TM gap above band 3 of a hexagonal photonic crystal of round rods, with plane group p3m1

Light in the plane of an infinite crystal obeys −∇²E = (2πν)² εE, for the field perpendicular to the plane, where ν is 1 over the vacuum wavelength. The cell is spanned by two unit vectors 120° apart. With centres in fractional coordinates, ε = 12 in discs of radius 0.08 centred at (0.2, 0.4), (0.2, 0.8) and (0.6, 0.8); and ε = 2 elsewhere. Bound max ν₃(k) and min ν₄(k) over the Brillouin zone.

Bounds, including that on |k|, are rounded outwards (lower ones down, upper ones up). So are the percentages that bound gap/midgap, which come from the printed bounds on ν.

Wave vectors are listed in the reciprocal basis, so exp(2πi G·r) is periodic for integers G = (h, j), and |G|² = (4/3)[h² + hj + j²]. The discs fill f = 3×π×0.08²/(√3/2) ≈ 0.0696499 of the cell. So ε has mean 2.696 and Fourier coefficients 10 × f F S, where F = 2J₁(x)/x at x = 2π|G| × radius, and S is the mean of exp(−2πi G·r) over the centres. These are the first few, with each entry calculated from unrounded values:

G | G² | x | F | S | coefficient
(1, 0) | 4/3 | 0.58 | 0.958 | −0.064 − 0.438i | −0.042 − 0.292i
(1, 1) | 4 | 1.01 | 0.879 | −0.206 | −0.126
(2, 0) | 16/3 | 1.16 | 0.841 | −0.436 − 0.709i | −0.256 − 0.415i
(2, 1) | 28/3 | 1.54 | 0.733 | 0.539 | 0.275
(3, 0) | 12 | 1.74 | 0.666 | −0.436 + 0.709i | −0.202 + 0.329i
(2, 2) | 16 | 2.01 | 0.573 | 0.539 | 0.215
(3, 1) | 52/3 | 2.09 | 0.544 | −0.206 | −0.078

Write [g] for a function's matrix in the kept plane waves. Ritz's method, with [ε], gives upper bounds. By Cauchy–Schwarz, multiplication by a positive g is at least the operator that is [1/g]⁻¹ on those waves and 0 on the rest. Apply that to g = c − ε, with a constant c > 12. The omitted waves then decouple and see ε = c. So replacing [ε] by c − [1/g]⁻¹ gives lower bounds, so long as each omitted wave has |k + G|² ≥ cν².

Symmetry and time reversal leave 1/12 of the zone, a triangle with corners Γ = (0, 0), M = (1/2, 0) and K = (1/3, 1/3). There |k| ≤ 0.667, so c = (least omitted |G| − 0.667)²/0.73², rounded down, serves up to ν = 0.73. Where a coarse search puts the edges:

waves | next G² | c | ν₃ at Γ | ν₄ at M | time
13 | 16/3 | 5.06 | ≤ 0.588, no lower bound | ≤ 0.638, no lower bound | 4 ms
43 | 52/3 | 22.9 | [0.534, 0.571] | [0.612, 0.628] | 12 ms
121 | 48 | 73.5 | [0.5601, 0.5634] | [0.6226, 0.6242] | 61 ms
349 | 388/3 | 215 | [0.56239, 0.56309] | [0.62362, 0.62392] | 0.8 s

With 349 waves, the symmetry points and corners have:

k | vacuum ν² | ν₃ | ν₄
Γ | 0, 4/3 (×6) | [0.562, 0.564] | [0.680, 0.682]
M | 1/3 (×2), 1 (×2) | [0.539, 0.541] | [0.623, 0.624]
K | 4/9 (×3), 16/9 (×3) | [0.434, 0.435] | [0.662, 0.663]

The quadratic form is convex in k. So on a triangle, the top Ritz value in the centre's three lowest states is greatest at a corner, and bounds ν₃ from above. Five triangles give ν₃ ≤ 0.5738:

corners | its ν there
Γ, (1/8, 0), (1/12, 1/12) | 0.5738, 0.5611, 0.5599
(1/12, 1/12), (1/4, 0), (1/6, 1/6) | 0.5623, 0.5600, 0.5345
(1/8, 0), (1/4, 0), (1/12, 1/12) | 0.5612, 0.5541, 0.5609
(1/6, 1/6), M, K | 0.5361, 0.5690, 0.4410
(1/4, 0), M, (1/6, 1/6) | 0.5595, 0.5487, 0.5358

For ν₄, take the lower-bound form, replace it by its tangent in k at the centre, and add a large penalty, of rank three, on its own three lowest states there. The least eigenvalue is then at most ν₄², and concave in k, so it's least at a corner. Five triangles give ν₄ ≥ 0.6027:

corners | its ν there
Γ, (1/4, 0), (1/6, 1/6) | 0.6592, 0.6439, 0.6375
(1/6, 1/6), (1/3, 1/12), K | 0.6456, 0.6309, 0.6489
(1/4, 0), M, (1/6, 1/6) | 0.6419, 0.6027, 0.6432
(1/3, 1/12), (5/12, 1/6), K | 0.6271, 0.6478, 0.6552
(1/3, 1/12), M, (5/12, 1/6) | 0.6351, 0.6111, 0.6420

Now bisect the worst cell repeatedly, each half keeping its parent's bound if that is better.

triangles | max ν₃ ≤ | min ν₄ ≥ | gap/midgap ≥ | time
1 + 1 | 0.6540 | 0.5933 | not proved | 0.4 s
5 + 5 | 0.5738 | 0.6027 | 4.9% | 2.4 s
20 + 20 | 0.5631 | 0.6232 | 10.1% | 9.3 s
20 + 80 | 0.5631 | 0.6236 | 10.1% | 30 s

So 0.5631 < ν < 0.6236 has no TM mode. Conversely ν₃ ≥ 0.56239 at Γ and ν₄ ≤ 0.62392 at M, which encloses both edges and limits the ratio to 10.4%. Before rounding, the cutoff's uncertainty in those two levels makes up nearly all of the enclosures' combined width. Those two Ritz states hold 72% and 25% of their electric energy where ε = 12.

TE modes fill this gap: band 3 runs from below 0.456 at K to above 0.729 at Γ.

With 151 waves and other sizes:

radius | max ν₃ | min ν₄
0.065 | [0.612, 0.618] | [0.642, 0.645]
0.075 | [0.575, 0.581] | [0.628, 0.631]
0.085 | [0.543, 0.548] | [0.615, 0.618]
0.095 | [0.516, 0.521] | [0.603, 0.606]

Raising ε anywhere lowers every frequency, so 0.581 < ν < 0.615 stays free of TM modes even if each radius errs independently by up to 0.005.